Closed-walk bounds for the Γ-matrix Kitaev model on a 2/7-depleted simple cubic lattice, K = (1, 1, 1, 1)

Spins 3/2, each with five anticommuting Hermitian matrices Γ that square to 1, sit on an infinite simple cubic lattice with 2/7 of its sites removed. Its 3D cell has five sites (A1, A2, B, C1, C2), and C2(1,0,0) is C2 shifted by (1,0,0) cells. Each cell's nine bonds form four symmetry classes:
class 1, K₁ = 1: C1–C2, C1–C2(1,0,0) (making chains)
class 2, K₂ = 1: A1–B, A1–B(−1,0,0), A2–B, A2–B(−1,0,0) (making one-dimensional strands)
class 3, K₃ = 1: A1–C1, A2–C2(0,0,−1) (making dimers)
class 4, K₄ = 1: A1–A2(0,1,0) (making dimers)
A site uses a different Γ for each of its bonds in H = Σ K ΓᵢΓⱼ. Bound the ground-state energy per site, e, without assuming a flux sector.

Bounds are rounded outwards (lower ones down, upper ones up), and any percentage after “over” down. Gaps come from the printed bounds.

Kitaev's mapping turns H into free Majorana fermions with conserved bond signs uᵢⱼ = −uⱼᵢ = ±1. For the best signs, e = −⟨|ε|⟩/2, averaged over the eigenvalues ε of Mᵢⱼ = iKuᵢⱼ. Row sums show |ε| ≤ 4. The moments μₙ = ⟨εⁿ⟩ count closed walks, and odd loops cancel against their reverses. Let w₁, w₂, w₃ be the mean product of iu around these loops, from −1 (π flux) to 1:
w₁: A1–B–A2–B(−1,0,0), one square a cell
w₂: A1–B–A1(1,0,0)–C1(1,0,0)–C2(1,0,0)–C1, two hexagons a cell
w₃: A1–B–A1(1,0,0)–A2(1,1,0)–B(0,1,0)–A2(0,1,0), one hexagon a cell
With ΣK² = 4 at A1, 4 at B and 3 at C1,
  μ₂ = 18/5
  μ₄ = 114/5 + (8/5)w₁
  μ₆ = 864/5 + (144/5)w₁ + (24/5)w₂ + (12/5)w₃
  μ₈ = 7194/5 + (1984/5)w₁ + 96w₂ + (288/5)w₃ + (192/5)v
where −1 ≤ v ≤ 1 averages the eleven further loops a cell that 8 steps can trace.

Cauchy–Schwarz gives e ≥ −√μ₂/2 ≥ −0.9487. An even polynomial that touches t = |ε| from above at 3/2 and 5/2 uses more:
  17775 + 15244t² − 1328t⁴ + 64t⁶ − 30720t = (2t − 3)²(2t − 5)²(79 + 32t + 4t²) ≥ 0.
Averaging gives 30720⟨|ε|⟩ ≤ 267171/5 − (1408/5)w₁ + (1536/5)w₂ + (768/5)w₃, which is at most 270883/5, at w₁ = −1, w₂ = 1 and w₃ = 1. So e ≥ −270883/307200 > −0.8818.

For a trial sector, take u = 1 along each bond as listed, but −1 on A1–B, A1–C1, A1(0,0,1)–B(−1,0,1) and A1(0,0,1)–C1(0,0,1), repeated by (1,1,0), (1,0,1) and (1,−1,0). Then w₁ = −1, w₂ = 1 and w₃ = 1, and this sector has μ₄ = 106/5 and μ₆ = 756/5. Hölder's inequality gives e ≤ −√(μ₂³/μ₄)/2 ≤ −0.7417, and polynomials under |ε| of degree 8, 12 and 32 give −0.8208, −0.8391 and −0.8550. An uncertified band sum is −0.8571.

Any even polynomial above |ε| on [0, 4] bounds e from below once every loop is given its worst flux. A linear program picks one of each degree, and Sturm's theorem checks it. The last two columns describe the uncertified optimum, and like the gap they use the loop relations.
degree | loop types | e ≥ | with loop relations | relative gap to −0.8550 | touches at t | w₁, w₂, w₃
2 | 0 | −0.9487 | −0.9487 | 11% | 1.9 | –
4 | 1 | −0.9149 | −0.9149 | 7.0% | 1.7, 4.0 | −1
6 | 3 | −0.8777 | −0.8777 | 2.7% | 1.2, 2.8 | −1, 1, 1
8 | 7 | −0.8759 | −0.8740 | 2.2% | 1.2, 2.7, 4.0 | −1, 1, 1
10 | 20 | −0.8704 | −0.8654 | 1.2% | 0.9, 2.0, 2.9 | −1, 1, 1
12 | 69 | −0.8704 | −0.8642 | 1.1% | 0.9, 2.0, 2.9, 4.0 | −1, 1, 1
14 | 246 | −0.8704 | −0.8614 | 0.75% | 0.7, 1.7, 2.6, 3.1 | −0.98, 1, 1
The 11170 loop relations at degree 14 are among the linear inequalities that follow when two loops' signs fix that of a third.

The best lower bound is the table's entry for degree 14 with loop relations, from a separate polynomial that isn't printed. So −0.8614 ≤ e ≤ −0.8550. At degree 14 with the loop relations, w₁ ≥ −0.46 would force e ≥ −0.8549, so over 73% of those squares have π flux; and w₂ ≤ 0.21 would force e ≥ −0.8549, so over 60% of those hexagons have zero flux. The 0.0064 between the bounds is too wide for this energy argument to fix the sign of w₃.